Raising a lower bound with T1 and T2 operators, a few at a time: one C–C σ bond and one C–H σ bond of ethyl formate with its C1–C2 bond stretched to 2.85 Å

Ethyl formate (C₃H₆O₂, SMILES CCOC=O, with its heavy atoms numbered from the left), with its C1–C2 bond stretched from 1.52 to 2.85 Å. Bond lengths in Å: C2–H10 1.10. We keep 4 electrons in 4 localized RHF/6-31G orbitals, and freeze the other 36. Filled in the mean field: 1 = σ(C2–H10), 2 = σ(C1–C2). Empty: 3 = σ*(C1–C2), 4 = σ*(C2–H10).

Let a_p and b_p remove an up and a down electron from orbital p, and E_pq = a_p†a_q + b_p†b_q. Then H = Σ h_pq E_pq + ½ Σ (pq|rs) (E_pq E_rs − δ_qr E_ps) is defined by these rounded integrals, with h_pq = h_qp and (pq|rs) = (qp|rs) = (rs|pq). Any others are set to zero. That can drop small repulsion integrals, apart from their mean field, which we add to h. With that and the rounding, this H is only a model of the active space. Energies are in millihartree.
h11 = −2072, h22 = −1399, h33 = −1232, h44 = −1150, h12 = −62, h13 = 22, h14 = −124, h23 = 278, h24 = −39, h34 = 38
(11|11) = 702, (11|22) = 331, (11|33) = 328, (11|44) = 640, (22|22) = 418, (22|33) = 417, (22|44) = 320, (33|33) = 449, (33|44) = 319, (44|44) = 635
(12|12) = 20, (13|13) = 20, (14|14) = 158, (23|23) = 164, (24|24) = 15, (34|34) = 16
(11|12) = −4, (11|13) = 10, (11|14) = 11, (11|23) = −136, (11|24) = 30, (11|34) = −5, (22|12) = 23, (22|13) = −21, (22|14) = 61, (22|23) = −25, (22|24) = −3, (22|34) = −2, (33|12) = 18, (33|13) = −17, (33|14) = 67, (33|23) = 6, (33|24) = −5, (44|12) = −8, (44|13) = 12, (44|14) = −18, (44|23) = −131, (44|24) = 25
(12|13) = −19, (12|14) = 19, (12|23) = −11, (12|24) = 9, (12|34) = −11, (13|14) = −10, (13|23) = 3, (13|24) = −10, (13|34) = 13, (14|23) = −45, (14|24) = −14, (14|34) = 11, (23|24) = −5, (23|34) = −8, (24|34) = −14

E₀ is the lowest energy of this finite-basis H for 4 electrons with total spin 0. ⟨H⟩ is linear in the moments γ_pq = ⟨E_pq⟩ and Γ(pq|rs) = ⟨E_pq E_rs⟩ − δ_qr γ_ps, the spin-free one- and two-electron reduced density matrices (RDMs). As H is real, we can take the state to be real, with γ_pq = γ_qp and Γ(pq|rs) = Γ(rs|pq) = Γ(qp|sr). Minimizing ⟨H⟩ over all values of the moments that meet a chosen set of necessary conditions is a semidefinite program, and gives a lower bound (the variational 2-RDM method, or bootstrap).

Our operators are the excitations E_pq, the triplet excitations M_pq = √6 b_p†a_q, the singlet pairs S_pq = b_q a_p + b_p a_q, the triplet pairs T_pq = √6 a_q a_p, the hole pairs S† and T†, and c_p = √2 a_p and c†. The square roots only clear fractions. Averaging a state over all directions of its spin leaves γ and Γ unchanged, so we always do so, for trial states too. Then γ and Γ determine the averages of our operators' products, through ⟨a_p†a_q⟩ = γ_pq/2, ⟨a_p†b_r†b_s a_q⟩ = [2Γ(pq|rs) + Γ(ps|rq)]/6 and ⟨a_p†a_r†a_s a_q⟩ = [Γ(pq|rs) − Γ(ps|rq)]/6, and the same with a and b exchanged.

The N-representability conditions that we impose are:
- Sum rules, two for the number of electrons and one for the total spin: Σ γ_pp = 4, Σ_r Γ(pq|rr) = 3γ_pq and Σ_r Γ(pr|rq) = 0.
- The square O†O has ⟨O†O⟩ ≥ 0 for every real combination O of the operators in a chosen basis, so that their moment matrix ⟨A†B⟩ is positive semidefinite. It has a block for each type of operator, and the constant 1 counts as type E. Complete blocks give the P (S, T), Q (S†, T†) and G (E, M) conditions.

For a cubic operator O, the three-body terms cancel in the anticommutator {O†, O} = O†O + OO†, which we take as its square. So ⟨{O†, O}⟩ ≥ 0 is one more condition on the same moments (Erdahl). Cubic operators in the basis get blocks of their own, with entries ⟨{A†, B}⟩. The blocks Ec and Ma hold the products E_pq c_r (spin 1/2) and M_pq a_r (spin 3/2), and if complete they give the T2 condition. Sc and Ta hold S_pq c_r (spin 1/2) and T_pq a_r (spin 3/2), and give T1. Not all are independent, as S_pq c_r + S_qr c_p + S_rp c_q = 0. As in the T2′ condition, block Ec can also take linear operators L′ and L″, through ⟨(O + L′)†(O + L′) + (O + L″)(O + L″)†⟩ ≥ 0.

This H is small enough to diagonalize, so we do that first. To make a trial state, we take the main kets of the exact lowest state, and optimize and round their amplitudes. This trial state, which we don't normalize, gives an upper bound. In its kets, pq creates the singlet pair a_p†b_q† + a_q†b_p†, and pp creates a_p†b_p†.
ψ = 1000|11 22⟩ − 395|11 33⟩ − 90|22 44⟩ + 37|33 44⟩ + 31|11 23⟩ + 21|11 34⟩ − 17|12 34⟩ − 11|12 44⟩ − 9|12 33⟩ + 9|22 34⟩ − 8|22 33⟩ + 7|14 23⟩ − 6|11 44⟩ − 6|13 44⟩ + 6|24 33⟩ + 4|13 22⟩ + 4|14 33⟩ − 2|23 44⟩
Its energy is U ≈ −4620.844, and its correlation energy, counted from its first ket, is 83. The orbitals hold 1.98, 1.73, 0.27 and 0.02 electrons. By the gap we mean U minus the lower bound, and by a gain or loss a rise or fall of the lower bound. We also use E₀ to judge our progress and decide when to stop.

We start with every linear and quadratic operator in the basis. The bound is then −4622.176.

At each step we look for single operators or small groups that would rule out the current minimizer, and shortlist them, mainly by cheap estimates that use ψ. We try each candidate by solving again, and keep the one that raises the bound most per operator. Those that we show or work through are picked afterwards: the winner, and a sample that favours large gains and violations. Choices are made before rounding, and ties or very near ties are broken arbitrarily. Gains, losses and computed bounds follow from the rounded gaps, so a very small gain or loss shows as zero. Moments, matrix entries, weights and other diagnostics are each rounded from unrounded values, so they can disagree in the last digits, or show as zero when small. Numbers are computed in floating point unless they are called proved. Proved bounds are rounded outwards, and the windows between them come from the printed numbers, as do percentages. By the minimizer we mean the optimal moments, taken near their analytic centre if they aren't unique.

The dual solution is a certificate: it writes ⟨H⟩ as the bound plus nonnegative terms, such as weighted squares. A term's slack is its value in ψ, so the slacks add up to the gap and show where the bound, or ψ, falls short. In a tight certificate, an operator's square can therefore have a large weight only if the operator nearly annihilates ψ. A certificate's split into squares isn't unique, so squares that we quote in different places can come from different splits. If a square averages to −v at the minimizer, forcing it up to zero should raise the bound by about kv²/2, where k is its stiffness. A new operator often gains more than that, since it allows other squares too. One extra solve gives the stiffness of every square: 1/k = gᵀ(∇²Φ)⁻¹g, where g is the gradient of that average with respect to the independent moments, and Φ = −μ Σ log det is the interior-point solver's barrier, summed over the blocks and scalar inequalities, at the central path's point with μ = gap/200.

Step 1. The gap is 1.332. We try 22 candidates, and show 10.
Slack in each block or other part of the certificate, leaving out any that rounds to zero: E 0.55, M 0.46, S 0.15, S† 0.07, T 0.05, T† 0.05.
Terms with most slack, taking at most one from each block: the square of M14 − 0.58 M33 − 0.5 M22 − 0.13 M13 + … with weight 112 has 0.38; the square of E33 + 0.99 E22 − 0.47 E14 − 1.99 + … with weight 224 has 0.31.
(a) The minimizer has Γ(12|34) = 0.048 (0.033 in ψ; coefficient −22 in ⟨H⟩, counting every term with this moment) and Γ(12|12) = 0.018 (0.007 in ψ; coefficient 20 in ⟨H⟩). For A = S12c4, B = S22c3 and C = S11c3,
⟨{A†, A}⟩ = 4 − 2γ11 − 2γ22 − 2γ44 + 2Γ(11|22) + Γ(11|44) + 2Γ(12|21) + Γ(22|44) = 0.002
⟨{A†, B}⟩ = 2Γ(12|43) = 0.001, ⟨{B†, B}⟩ = 8 − 8γ22 − 4γ33 + 4Γ(22|22) + 4Γ(22|33) = 0.004
⟨{A†, C}⟩ = 2Γ(12|34) = 0.096, ⟨{B†, C}⟩ = 4Γ(12|12) = 0.07, ⟨{C†, C}⟩ = 8 − 8γ11 − 4γ33 + 4Γ(11|11) + 4Γ(11|33) = 1.13
So O = A + 0.6B − 0.1C has ⟨{O†, O}⟩ = −0.012, against 0.0038 in ψ.
Adding S11c3, S12c4 and S22c3 would give the enlarged matrix the lowest eigenvalue −0.010, whose eigenvector's square has stiffness 8300, which suggests a gain of 0.42. They gain 0.310, though none of them helps alone.
(b) The minimizer has Γ(12|34) = 0.048 (0.033 in ψ; coefficient −22 in ⟨H⟩) and Γ(12|12) = 0.018 (0.007 in ψ; coefficient 20 in ⟨H⟩). For A = E21c4, B = E34c4 and C = E12c4,
⟨{A†, A}⟩ = 2γ22 + Γ(11|44) + 2Γ(12|21) − Γ(22|44) = 0.0042
⟨{A†, B}⟩ = Γ(12|34) = 0.048, ⟨{B†, B}⟩ = γ33 − Γ(33|44) + Γ(44|44) = 0.28
⟨{A†, C}⟩ = 2Γ(12|12) = 0.036, ⟨{B†, C}⟩ = Γ(12|43) = 0.00, ⟨{C†, C}⟩ = 2γ11 − Γ(11|44) + 2Γ(12|21) + Γ(22|44) = 0.57
So O = A − 0.2B − 0.1C has ⟨{O†, O}⟩ = −0.0053, against 0.011 in ψ.
Adding E12c4, E21c4 and E34c4 would give eigenvalue −0.0061 and stiffness 9500, so we expect 0.18. They gain 0.144, though none of them helps alone.
Gains from other candidates: M11a4, M12a3 and M21a3 → 0.381; M11a4 and M21a3 → 0.162; M11a4 and M31a2 → 0.103; M12a4, M21a4 and M22a3 → 0.420; M22a3 and M41a2 → 0.108; S11c3 and S12c4 → 0.131; S11c4, S12c3 and S22c4 → 0.252; S24c1 → 0.007.
We keep M12a4, M21a4 and M22a3. To see why M22a3 and M12a4 go together, note that (M22a3)†|12 34⟩ = −(M12a4)†|11 33⟩. These kets have amplitudes −17 and −395 in ψ, so they cancel in the adjoint of M22a3 + 0.043 M12a4. Its square averages to 0.0023 in ψ, against 0.0042 for M22a3 alone. The new certificate has M12a4 in the square of M22a3 + 0.65 M21a4 + 0.09 M12a4, with weight 64.

Step 2. The gap is 0.912. We try 28 candidates, and show 7.
Terms with most slack: the square of E33 + 0.95 E22 + 0.73 E23 − 1.96 + … with weight 192 has 0.18; the square of M22a3 + 0.65 M21a4 + 0.09 M12a4 with weight 64 has 0.17.
(a) The minimizer has Γ(12|34) = 0.046 (0.033 in ψ; coefficient −22 in ⟨H⟩). For A = M22a3, B = M21a4, C = M12a4 and D = M23a4,
⟨{A†, A}⟩ = 3γ22 − 3Γ(22|22) − Γ(22|33) − 2Γ(23|32) = 0.00496
⟨{A†, B}⟩ = Γ(12|43) − Γ(13|42) = 0.00089, ⟨{B†, B}⟩ = 3γ22 − 2Γ(11|22) + Γ(11|44) − Γ(12|21) − Γ(14|41) − 2Γ(22|44) − Γ(24|42) = 0.00126
⟨{A†, C}⟩ = −2Γ(12|34) − Γ(14|32) = −0.0621, ⟨{B†, C}⟩ = −3Γ(12|12) = −0.0192, ⟨{C†, C}⟩ = 3γ11 − 2Γ(11|22) − 2Γ(11|44) − Γ(12|21) − Γ(14|41) + Γ(22|44) − Γ(24|42) = 0.836
⟨{A†, D}⟩ = 3Γ(22|24) + Γ(23|34) − Γ(24|33) = −0.031, ⟨{B†, D}⟩ = −Γ(12|23) − 2Γ(13|22) + Γ(13|44) − Γ(14|43) = −0.045, ⟨{C†, D}⟩ = −3Γ(12|32) = −0.02, ⟨{D†, D}⟩ = 3γ22 − 2Γ(22|33) − 2Γ(22|44) − Γ(23|32) − Γ(24|42) + Γ(33|44) − Γ(34|43) = 5.14
So O = A + 0.8B + 0.1C + 0.01D has ⟨{O†, O}⟩ = −0.00081, against 0.0034 in ψ.
Adding M23a4 would give eigenvalue −0.00055 and stiffness 110000, so we expect 0.017. It gains 0.028.
(b) The minimizer has Γ(12|34) = 0.046 (0.033 in ψ; coefficient −22 in ⟨H⟩). For A = M22a3, B = M12a4 and C = M41a2,
⟨{A†, A}⟩ = 3γ22 − 3Γ(22|22) − Γ(22|33) − 2Γ(23|32) = 0.0050
⟨{A†, B}⟩ = −2Γ(12|34) − Γ(14|32) = −0.062, ⟨{B†, B}⟩ = 3γ11 − 2Γ(11|22) − 2Γ(11|44) − Γ(12|21) − Γ(14|41) + Γ(22|44) − Γ(24|42) = 0.84
⟨{A†, C}⟩ = 2Γ(13|24) + Γ(14|23) = 0.136, ⟨{B†, C}⟩ = 3Γ(14|14) = −0.54, ⟨{C†, C}⟩ = 3γ44 + Γ(11|22) − 2Γ(11|44) − Γ(12|21) − Γ(14|41) − 2Γ(22|44) − Γ(24|42) = 5.15
So O = A + 0.06B − 0.02C has ⟨{O†, O}⟩ = −0.0015, against 0.0021 in ψ.
Adding M41a2 would give eigenvalue −0.0021 and stiffness 42000, so we expect 0.093. It gains 0.099.
Gains from other candidates: M11a4 → 0.012; M21a2 → 0.006; M42a4 → 0.002; S22c1, S34c1 and S44c2 → 0.059; S34c1 and S44c2 → 0.012.
We keep M41a2, which takes two electrons from σ(C2–H10) and σ(C1–C2) and puts one into σ*(C2–H10). The new certificate has M41a2 in the square of M22a3 + 0.54 M21a4 + 0.08 M12a4 − 0.014 M41a2, with weight 68, and its cross terms with M41a2 supply 3.0 of the coefficient 15 of Γ(24|24) in ⟨H⟩.

Step 3. The gap is 0.813. We try 26 candidates, and show 8.
Slack by part: E 0.32, M 0.15, S 0.06, S† 0.06, T 0.05, T† 0.05, Ma 0.12.
The minimizer has Γ(11|24) = −0.022 (0.002 in ψ; coefficient 60 in ⟨H⟩). For A = M21a4, B = M41a4 and C = M12a4,
⟨{A†, A}⟩ = 3γ22 − 2Γ(11|22) + Γ(11|44) − Γ(12|21) − Γ(14|41) − 2Γ(22|44) − Γ(24|42) = 0.0012
⟨{A†, B}⟩ = 3γ24 − 2Γ(11|24) − Γ(12|41) − 3Γ(24|44) = 0.0024, ⟨{B†, B}⟩ = 3γ44 − Γ(11|44) − 2Γ(14|41) − 3Γ(44|44) = 0.0036
⟨{A†, C}⟩ = −3Γ(12|12) = −0.026, ⟨{B†, C}⟩ = −3Γ(12|14) = 0.021, ⟨{C†, C}⟩ = 3γ11 − 2Γ(11|22) − 2Γ(11|44) − Γ(12|21) − Γ(14|41) + Γ(22|44) − Γ(24|42) = 0.84
So O = A − 0.7B + 0.05C has ⟨{O†, O}⟩ = −0.0024, against 0.0045 in ψ.
Adding M41a4 would give eigenvalue −0.0022 and stiffness 6900, so we expect 0.017. It gains 0.056.
Other candidates:
add | lowest eigenvector of the enlarged matrix | eigenvalue −v | eigenvector's square in ψ | k | kv²/2 | gain
M11a3 | 0.8 M11a3 − 0.5 M22a3 − 0.09 M12a4 − 0.09 M21a4 + … | −0.0029 | 0.0029 | 3700 | 0.016 | 0.030
M12a3 | 0.8 M12a3 − 0.5 M21a4 + 0.3 M22a3 − 0.05 M12a4 + … | −0.0029 | 0.0016 | 12000 | 0.050 | 0.054
M21a3, M31a2 | 0.8 M21a4 − 0.6 M22a3 − 0.3 M21a3 + 0.1 M31a2 + … | −0.0042 | 0.0011 | 11000 | 0.10 | 0.154
M31a2 | M21a4 − 0.3 M22a3 + 0.023 M31a2 + … | −0.0027 | 0.0019 | 28000 | 0.10 | 0.097
M41a3, M41a4, M42a4 | 0.6 M41a4 − 0.6 M42a4 − 0.4 M21a4 − 0.3 M22a3 + … | −0.0050 | 0.0016 | 5900 | 0.074 | 0.107
M43a4 | 0.8 M22a3 − 0.5 M43a4 + 0.1 M21a4 + 0.06 M12a4 + … | −0.0011 | 0.00090 | 26000 | 0.016 | 0.030
S22c1, S34c1, S44c2 | S34c1 − 0.08 S44c2 − 0.024 S22c1 | −0.0055 | 0.0030 | 5300 | 0.080 | 0.054
We keep M31a2, which takes two electrons from σ(C2–H10) and σ(C1–C2) and puts one into σ*(C1–C2). Note that M21a4|11 34⟩ = −M31a2|11 22⟩. These kets have amplitudes 21 and 1000 in ψ, so they cancel in M21a4 + 0.021 M31a2. Its square averages to 0.0013 in ψ, against 0.0035 for M21a4 alone. The new certificate has M31a2 in the square of M21a4 − 0.12 M22a3 + 0.021 M31a2 + …, with weight 66, and its cross terms with M31a2 supply −8.3 of the coefficient −10 of Γ(23|24) in ⟨H⟩.

Step 4. The gap is 0.716. We try 27 candidates, and show 10.
(a) The minimizer has Γ(14|23) = 0.067 (0.055 in ψ; coefficient −90 in ⟨H⟩). For A = M11a4, B = M22a3, C = M31a2 and D = M41a2,
⟨{A†, A}⟩ = 3γ11 − 3Γ(11|11) − Γ(11|44) − 2Γ(14|41) = 0.00448
⟨{A†, B}⟩ = 0, ⟨{B†, B}⟩ = 3γ22 − 3Γ(22|22) − Γ(22|33) − 2Γ(23|32) = 0.0045
⟨{A†, C}⟩ = −2Γ(13|24) − Γ(14|23) = −0.109, ⟨{B†, C}⟩ = 3Γ(13|23) = 0.040, ⟨{C†, C}⟩ = 3γ33 + Γ(11|22) − 2Γ(11|33) − Γ(12|21) − Γ(13|31) − 2Γ(22|33) − Γ(23|32) = 5.13
⟨{A†, D}⟩ = −3Γ(14|24) = −0.066, ⟨{B†, D}⟩ = 2Γ(13|24) + Γ(14|23) = 0.109, ⟨{C†, D}⟩ = 3γ34 − 2Γ(11|34) − Γ(13|41) − 2Γ(22|34) − Γ(23|42) = 0.00, ⟨{D†, D}⟩ = 3γ44 + Γ(11|22) − 2Γ(11|44) − Γ(12|21) − Γ(14|41) − 2Γ(22|44) − Γ(24|42) = 5.14
So O = A − 0.9B + 0.03C + 0.03D has ⟨{O†, O}⟩ = −0.0012, against 0.00086 in ψ.
Adding M11a4 would give eigenvalue −0.0014 and stiffness 22000, so we expect 0.022. It gains 0.079.
(b) The minimizer has γ13 = 0.016 (0.007 in ψ; coefficient 44 in ⟨H⟩). For A = S13c4 and B = S11c4,
⟨{A†, A}⟩ = 4 − 2γ11 − 2γ33 − 2γ44 + 2Γ(11|33) + Γ(11|44) + 2Γ(13|31) + Γ(33|44) = 0.0014
⟨{A†, B}⟩ = −4γ13 + 4Γ(11|13) + 2Γ(13|44) = −0.0034, ⟨{B†, B}⟩ = 8 − 8γ11 − 4γ44 + 4Γ(11|11) + 4Γ(11|44) = 0.0038
So O = A + 0.7B has ⟨{O†, O}⟩ = −0.0015, against 0.0038 in ψ.
Adding S11c4 and S13c4 would give eigenvalue −0.0010 and stiffness 2600, so we expect 0.001. They gain 0.001.
Gains from other candidates: M21a2 → 0.017; M21a3 → 0.057; M22a4 → 0.004; M23a4, M32a3 and M41a3 → 0.114; M32a3 → 0.021; M32a4 → 0.058; M41a4 → 0.064; M42a4 → 0.002.
We keep M11a4, which takes two electrons from σ(C2–H10) and σ*(C2–H10) and puts one into σ(C2–H10). Note that M11a4|12 34⟩ = M31a2|11 22⟩. These kets have amplitudes −17 and 1000 in ψ, so they cancel in M11a4 + 0.017 M31a2. Its square averages to 0.0027 in ψ, against 0.0043 for M11a4 alone. The new certificate has M11a4 in the square of M22a3 − 0.5 M11a4 + 0.04 M12a4 − 0.022 M41a2 − 0.019 M31a2 + …, with weight 81, and its cross terms with M11a4 supply −5.3 of the coefficient −28 of Γ(14|24) in ⟨H⟩.

Step 5. The gap is 0.637. We try 26 candidates.
Terms with most slack: the square of E33 + 0.97 E23 + 0.94 E22 − 1.94 + … with weight 141 has 0.19; the square of M21a4 + 0.93 M22a3 − 0.29 M11a4 + 0.07 M12a4 + … with weight 57 has 0.06.
As a check, we then solve for each operator not yet in block Ma, with these gains: M11a2 → 0.017; M11a3 → 0.012; M12a3 → 0.043; M13a4 → 0.005; M21a2 → 0.019; M21a3 → 0.014; M22a4 → 0.007; M23a4 → 0.033; M31a3 → 0.004; M31a4 → 0.027; M32a3 → 0.030; M32a4 → 0.049; M33a4 → 0.007; M41a3 → 0.007; M41a4 → 0.081; M42a3 → 0.006; M42a4 → 0.004; M43a4 → 0.012.
The best of these is also the best of our candidates. We keep M41a4, which takes two electrons from σ(C2–H10) and σ*(C2–H10) and puts one into σ*(C2–H10). The new certificate has M41a4 in the square of M22a3 − 0.45 M11a4 + 0.38 M21a4 − 0.3 M41a4 + …, with weight 93, and its cross terms with M41a4 supply 43 of the coefficient 60 of Γ(11|24) in ⟨H⟩.

Step 6. The gap is 0.556. We try 24 candidates, and show 7.
add | eigenvector | −v | in ψ | k | kv²/2 | gain
M11a2 | 0.7 M21a4 + 0.6 M11a2 − 0.3 M22a3 − 0.05 M11a4 + … | −0.0027 | 0.00066 | 4700 | 0.017 | 0.023
M11a3 | 0.8 M11a3 − 0.4 M22a3 + 0.4 M11a4 + 0.2 M41a4 + … | −0.0013 | 0.00089 | 3200 | 0.003 | 0.005
M12a3 | 0.9 M12a3 − 0.2 M11a4 + 0.2 M22a3 + 0.09 M21a4 + … | −0.0015 | 0.00020 | 39000 | 0.044 | 0.057
M13a4, M23a4, M42a4 | 0.7 M42a4 + 0.6 M21a4 + 0.4 M41a4 − 0.03 M22a3 + … | −0.0048 | 0.00067 | 3500 | 0.040 | 0.067
M31a4 | 0.7 M21a4 + 0.5 M31a4 + 0.4 M22a3 − 0.3 M11a4 + … | −0.00062 | 0.00041 | 30000 | 0.006 | 0.022
M42a4 | 0.9 M21a4 + 0.3 M42a4 − 0.1 M11a4 + 0.08 M22a3 + … | −0.00071 | 0.0016 | 11000 | 0.003 | 0.008
S14c2, S33c2 | 0.8 S33c2 + 0.6 S14c2 | −0.0020 | 0.0035 | 2300 | 0.005 | 0.005
We keep M12a3, which takes two electrons from σ(C1–C2) and σ*(C1–C2) and puts one into σ(C2–H10). Note that (M12a3)†|11 34⟩ = −(M12a4)†|11 33⟩. These kets have amplitudes 21 and −395 in ψ, so they cancel in the adjoint of M12a3 − 0.053 M12a4. Its square averages to 0.0017 in ψ, against 0.0034 for M12a3 alone. The new certificate has M12a3 in the square of M12a3 − 0.43 M11a4 + 0.13 M22a3 − 0.06 M12a4 − 0.021 M41a2 + …, with weight 62, and its cross terms with M12a3 supply −7.7 of the coefficient −20 of Γ(13|14) in ⟨H⟩.

Step 7. The gap is 0.499. We try 23 candidates, and show 9.
add | eigenvector | −v | in ψ | k | kv²/2 | gain
M11a2 | 0.6 M11a2 + 0.6 M12a3 + 0.5 M21a4 − 0.1 M11a4 + … | −0.0042 | 0.00059 | 7100 | 0.063 | 0.055
M11a3 | 0.8 M11a3 − 0.5 M22a3 + 0.3 M11a4 + 0.2 M41a4 + … | −0.0023 | 0.00076 | 2200 | 0.006 | 0.010
M13a4, M32a4, M42a4 | 0.6 M42a4 + 0.6 M21a4 + 0.4 M41a4 + 0.2 M22a3 + … | −0.0052 | 0.00048 | 4000 | 0.054 | 0.082
M23a4 | 0.9 M21a4 + 0.3 M11a4 + 0.2 M41a4 + 0.013 M23a4 + … | −0.00063 | 0.00073 | 51000 | 0.010 | 0.019
M32a3 | 0.7 M12a3 + 0.6 M32a3 − 0.3 M22a3 + 0.2 M21a4 + … | −0.0034 | 0.0016 | 8900 | 0.051 | 0.090
M32a4 | 0.9 M21a4 + 0.3 M11a4 + 0.2 M41a4 + 0.04 M32a4 + … | −0.00090 | 0.00084 | 34000 | 0.014 | 0.028
M42a3 | 0.7 M22a3 − 0.5 M42a3 + 0.4 M21a4 − 0.3 M11a4 + … | −0.00086 | 0.00023 | 49000 | 0.018 | 0.043
S13c2, S14c3, S33c2 | 0.7 S13c2 − 0.6 S33c2 − 0.4 S14c3 | −0.0035 | 0.00080 | 5300 | 0.032 | 0.031
S13c2, S33c2 | 0.7 S13c2 − 0.7 S33c2 | −0.0019 | 0.0019 | 4000 | 0.007 | 0.007
We keep M32a3, which takes two electrons from σ(C1–C2) and σ*(C1–C2) and puts one into σ*(C1–C2). The new certificate has M32a3 in the square of M12a3 + 0.95 M21a4 − 0.91 M22a3 + 0.44 M32a3 + …, with weight 28.

Step 8. The gap is 0.409. We try 23 candidates, and show 7.
Slack by part: E 0.265, M 0.030, S 0.035, S† 0.024, Ma 0.055.
Terms with most slack: the square of E23 + 0.67 E33 + 0.61 E22 − 1.28 + … with weight 140 has 0.17; the square of M21a4 + 0.86 M12a3 + 0.73 M22a3 − 0.39 M11a4 + … with weight 50 has 0.040.
add | eigenvector | −v | in ψ | k | kv²/2 | gain
M11a2 | 0.6 M21a4 + 0.6 M11a2 − 0.5 M22a3 + 0.04 M32a3 + … | −0.0030 | 0.00053 | 3800 | 0.017 | 0.023
M11a3 | 0.8 M11a3 + 0.4 M32a3 − 0.3 M22a3 + 0.2 M11a4 + … | −0.0045 | 0.0010 | 1100 | 0.011 | 0.028
M33a4 | 0.7 M12a3 − 0.5 M33a4 − 0.4 M11a4 + 0.3 M32a3 + … | −0.0013 | 0.00049 | 34000 | 0.029 | 0.028
M41a3 | 0.6 M22a3 + 0.5 M12a3 + 0.4 M21a4 − 0.04 M41a3 + … | −0.00035 | 0.00013 | 270000 | 0.017 | 0.029
M42a3 | 0.6 M22a3 + 0.5 M21a4 − 0.5 M42a3 + 0.3 M12a3 + … | −0.00053 | 0.00017 | 93000 | 0.013 | 0.030
M43a4 | 0.6 M22a3 − 0.6 M43a4 − 0.3 M32a3 − 0.3 M21a4 + … | −0.0023 | 0.00060 | 5100 | 0.013 | 0.028
S11c3, S14c2, S33c2 | 0.7 S14c2 + 0.7 S33c2 + 0.04 S11c3 | −0.0025 | 0.0025 | 1700 | 0.005 | 0.005
We keep M42a3, which takes two electrons from σ(C1–C2) and σ*(C1–C2) and puts one into σ*(C2–H10).

Step 9. The gap is 0.379. We try 23 candidates, and show 7.
add | eigenvector | −v | in ψ | k | kv²/2 | gain
M11a2 | 0.6 M21a4 + 0.6 M11a2 − 0.5 M22a3 + 0.08 M12a3 + … | −0.0033 | 0.00054 | 3500 | 0.019 | 0.026
M11a3 | 0.8 M11a3 + 0.3 M32a3 − 0.3 M22a3 + 0.2 M11a4 + … | −0.0051 | 0.0010 | 1000 | 0.013 | 0.030
M22a4 | 0.6 M22a4 + 0.6 M12a3 + 0.4 M32a3 − 0.3 M42a3 + … | −0.0022 | 0.0010 | 7400 | 0.018 | 0.031
M23a4 | 0.5 M12a3 + 0.5 M32a3 − 0.4 M22a3 − 0.018 M23a4 + … | −0.00065 | 0.00040 | 92000 | 0.019 | 0.025
M31a4 | 0.8 M21a4 + 0.4 M31a4 + 0.3 M12a3 − 0.2 M42a3 + … | −0.00040 | 0.00014 | 180000 | 0.014 | 0.025
M32a4 | 0.5 M12a3 + 0.5 M32a3 − 0.5 M42a3 − 0.05 M32a4 + … | −0.0010 | 0.00046 | 60000 | 0.030 | 0.039
S11c3, S14c2, S33c2 | 0.7 S14c2 + 0.7 S33c2 + 0.04 S11c3 | −0.0031 | 0.0025 | 1800 | 0.009 | 0.007
We keep M32a4, which takes two electrons from σ(C1–C2) and σ*(C2–H10) and puts one into σ*(C1–C2). The new certificate has M32a4 in the square of M12a3 − 0.55 M42a3 − 0.44 M22a3 − 0.05 M32a4 + …, with weight 42, and its cross terms with M32a4 supply −5.5 of the coefficient −16 of Γ(23|43) in ⟨H⟩.

Step 10. The gap is 0.340. We try 22 candidates, and show 6.
add | eigenvector | −v | in ψ | k | kv²/2 | gain
M11a3 | 0.8 M11a3 + 0.3 M32a3 − 0.3 M22a3 + 0.3 M11a4 + … | −0.0029 | 0.00058 | 1200 | 0.005 | 0.022
M22a4 | 0.7 M22a4 + 0.5 M12a3 + 0.3 M22a3 + 0.2 M32a3 + … | −0.0021 | 0.00045 | 7600 | 0.017 | 0.019
M23a4 | 0.6 M42a3 + 0.4 M21a4 + 0.4 M41a4 − 0.1 M23a4 + … | −0.0015 | 0.0010 | 11000 | 0.012 | 0.027
M23a4, M31a3, M41a3 | 0.7 M31a3 − 0.5 M32a4 − 0.3 M32a3 − 0.3 M41a4 + … | −0.0045 | 0.0018 | 1600 | 0.016 | 0.151
M33a4 | 0.8 M33a4 − 0.5 M12a3 + 0.2 M11a4 − 0.2 M32a3 + … | −0.0018 | 0.00010 | 12000 | 0.019 | 0.019
S22c4, S23c1, S33c1 | S23c1 + 0.08 S33c1 + 0.05 S22c4 | −0.00070 | 0.0018 | 19000 | 0.005 | 0.006
We keep M23a4, M31a3 and M41a3.

Step 11. The gap is 0.189. We try 18 candidates, and show 7.
Slack by part: E 0.086, M 0.002, S 0.035, S† 0.018, Ma 0.048.
Terms with most slack: the square of E14 − 0.29 E23 − 0.15 E32 + 0.16 + … with weight 331 has 0.046; the square of M31a3 + 0.61 M41a4 + 0.31 M12a3 − 0.19 M22a3 + … with weight 83 has 0.038.
add | eigenvector | −v | in ψ | k | kv²/2 | gain
M11a3 | 0.7 M11a3 + 0.4 M11a4 + 0.3 M32a3 + 0.3 M12a3 + … | −0.0012 | 0.00016 | 16000 | 0.012 | 0.034
M13a4 | 0.8 M31a3 + 0.3 M32a3 + 0.3 M42a3 − 0.03 M13a4 + … | −0.0015 | 0.00007 | 31000 | 0.035 | 0.044
M13a4, M21a2, M21a3 | 0.6 M31a3 − 0.5 M21a2 − 0.3 M11a4 − 0.2 M22a3 + … | −0.0026 | 0.00026 | 6900 | 0.023 | 0.062
M22a4 | 0.6 M22a4 − 0.4 M21a4 + 0.3 M32a3 − 0.3 M31a3 + … | −0.0014 | 0.00026 | 19000 | 0.019 | 0.059
M33a4 | 0.7 M33a4 + 0.3 M31a3 − 0.3 M32a3 + 0.2 M21a4 + … | −0.0015 | 0.00013 | 17000 | 0.019 | 0.059
M42a4 | 0.7 M42a4 + 0.4 M31a3 + 0.4 M21a4 − 0.3 M41a4 + … | −0.0014 | 0.00015 | 18000 | 0.018 | 0.029
M43a4 | 0.6 M43a4 − 0.5 M22a3 + 0.3 M32a3 + 0.3 M12a3 + … | −0.00074 | 0.000054 | 26000 | 0.007 | 0.034
We keep M22a4, which takes two electrons from σ(C1–C2) and σ*(C2–H10) and puts one into σ(C1–C2). Note that (M22a4)†|11 23⟩ = (M32a4)†|11 33⟩. These kets have amplitudes 31 and −395 in ψ, so they cancel in the adjoint of M22a4 + 0.078 M32a4. Its square averages to 0.0072 in ψ, against 0.012 for M22a4 alone. The new certificate has M22a4 in the square of M21a4 − 0.53 M22a4 − 0.38 M12a3 + 0.21 M22a3 + …, with weight 69.

Step 12. The gap is 0.130. We try 14 candidates, and show 8.
Terms with most slack: the square of E14 − 0.14 E23 + 0.09 E41 + 0.11 + … with weight 487 has 0.045; the square of S33 + 0.43 S34 + 0.38 S22 − 0.14 S44 + … with weight 66 has 0.029.
add | eigenvector | −v | in ψ | k | kv²/2 | gain
M11a2 | 0.7 M11a2 + 0.5 M21a4 − 0.3 M22a3 + 0.3 M12a3 + … | −0.00086 | 0.000091 | 10000 | 0.004 | 0.007
M11a2, M13a4, M42a4 | 0.6 M42a4 + 0.5 M21a4 + 0.5 M11a2 − 0.2 M22a3 + … | −0.0015 | 0.00018 | 6100 | 0.007 | 0.052
M11a2, M21a3, M42a4 | 0.5 M11a2 + 0.4 M42a4 + 0.4 M21a4 − 0.4 M22a3 + … | −0.0015 | 0.00011 | 5700 | 0.006 | 0.024
M11a3 | 0.8 M11a3 + 0.4 M32a3 − 0.3 M42a3 − 0.3 M22a4 + … | −0.0011 | 0.00004 | 11000 | 0.007 | 0.034
M13a4 | 0.7 M31a3 + 0.4 M32a3 − 0.3 M41a4 − 0.03 M13a4 + … | −0.00050 | 0.000061 | 99000 | 0.012 | 0.020
M21a3 | 0.7 M22a4 − 0.5 M22a3 − 0.3 M21a3 − 0.2 M42a3 + … | −0.00038 | 0.000050 | 93000 | 0.007 | 0.016
M42a4 | 0.7 M42a4 + 0.5 M21a4 + 0.3 M12a3 − 0.3 M41a4 + … | −0.00084 | 0.00011 | 13000 | 0.005 | 0.007
M43a4 | 0.6 M43a4 + 0.5 M32a3 − 0.5 M22a3 − 0.3 M42a3 + … | −0.00068 | 0.000045 | 15000 | 0.003 | 0.034
We keep M11a3, which takes two electrons from σ(C2–H10) and σ*(C1–C2) and puts one into σ(C2–H10). The new certificate has M11a3 in the square of M11a3 − 0.41 M22a4 + 0.25 M22a3 − 0.04 M12a4 + …, with weight 149, and its cross terms with M11a3 supply −12 of the coefficient −22 of Γ(12|34) in ⟨H⟩.

Step 13. The gap is 0.096. We try 7 candidates, and show 5.
Slack by part: E 0.026, M 0.003, S 0.020, S† 0.022, Ma 0.025.
add | eigenvector | −v | in ψ | k | kv²/2 | gain
M11a2 | 0.7 M11a2 + 0.5 M21a4 − 0.4 M12a3 + 0.2 M11a3 + … | −0.00042 | 0.000024 | 30000 | 0.003 | 0.005
M13a4 | 0.5 M31a3 + 0.4 M32a3 − 0.4 M41a4 − 0.024 M13a4 + … | −0.00070 | 0.000036 | 72000 | 0.018 | 0.020
M21a3 | 0.5 M22a3 − 0.4 M11a3 + 0.4 M42a3 + 0.2 M21a3 + … | −0.00013 | 0.000026 | 170000 | 0.001 | 0.005
M31a4 | 0.7 M21a4 + 0.6 M31a4 − 0.4 M11a3 + 0.1 M41a4 + … | −0.00023 | 0.000036 | 97000 | 0.003 | 0.008
M42a4 | 0.6 M42a4 + 0.5 M21a4 − 0.4 M12a3 + 0.3 M32a3 + … | −0.00033 | 0.000035 | 42000 | 0.002 | 0.005
We keep M13a4, which takes two electrons from σ*(C1–C2) and σ*(C2–H10) and puts one into σ(C2–H10).

With 17 operators added, the bound is −4620.920 and the gap is 0.076. We stop here, because little is left to gain in this way.

To judge what completing one block would gain, we can add up kv²/2 over the negative eigenvectors that it would have at the last minimizer:
block | lowest eigenvalue | Σ kv²/2 | gain
Ec | −0.0015 | 0.053 | 0.058
Ma | −0.00045 | 0.005 | 0.012
Sc | −0.00052 | 0.005 | 0.012
Ta | 0 | 0 | 0.000
Completing every cubic block would leave a gap of 0.018.

To see which of the first 12 choices still matter, we take each out of the final basis in turn:
operators | gain when added | loss if removed now
M12a4, M21a4, M22a3 | 0.420 | 0.243
M41a2 | 0.099 | 0.105
M31a2 | 0.097 | 0.056
M11a4 | 0.079 | 0.008
M41a4 | 0.081 | 0.006
M12a3 | 0.057 | 0.036
M32a3 | 0.090 | 0.114
M42a3 | 0.030 | 0.011
M32a4 | 0.039 | 0.032
M23a4, M31a3, M41a3 | 0.151 | 0.142
M22a4 | 0.059 | 0.045
M11a3 | 0.034 | 0.034

Call an orbital full if it holds over 1.5 electrons in ψ, empty if under 0.5, and otherwise half-full. This is what the bound loses when a whole class of operators is taken out of the basis, leaving aside the constant and any linear operators:
block | takes electrons from | puts them into | operators | loss
Ma | empty, full | full | 7 | 0.438
Ma | empty, empty | full | 2 | 0.079
Ma | full, full | empty | 2 | 0.252
Ma | empty, full | empty | 6 | 0.362

The sum-of-squares certificate for the conditions that we chose, rounded to rational numbers and verified in exact arithmetic, proves E₀ ≥ −4620.920. These are some of its main squares:
weight | operator | slack
65 | S22† + 0.39 S33† + 0.33 S12† − 0.14 S23† + … | 0.019
186 | M11a3 − 0.42 M22a4 + 0.24 M22a3 + 0.13 M31a3 + … | 0.004
110 | M12a3 − 0.24 M42a3 + 0.2 M21a4 − 0.14 M41a4 + … | 0.007
108 | M11a4 + 0.81 M22a4 + 0.15 M32a3 + 0.12 M41a4 + … | 0.001
52 | M41a4 − 0.91 M32a3 + 0.76 M22a3 + 0.37 M31a3 + … | 0.005
14 | M22a3 − 0.72 M32a3 − 0.61 M42a3 + 0.45 M31a3 + … | 0.001
Since M21a4 takes an electron from the nearly empty σ*(C2–H10), and its adjoint puts an electron into the nearly full σ(C2–H10), both nearly annihilate ψ, and its square averages to only 0.0035 there.

With the trial state, we have proved −4620.920 ≤ E₀ ≤ −4620.844, a window of 0.076, or 0.092% of ψ's correlation energy. Our earlier diagonalization gave E₀ ≈ −4620.862, so the lower bound is off by 0.058 and the upper by 0.018.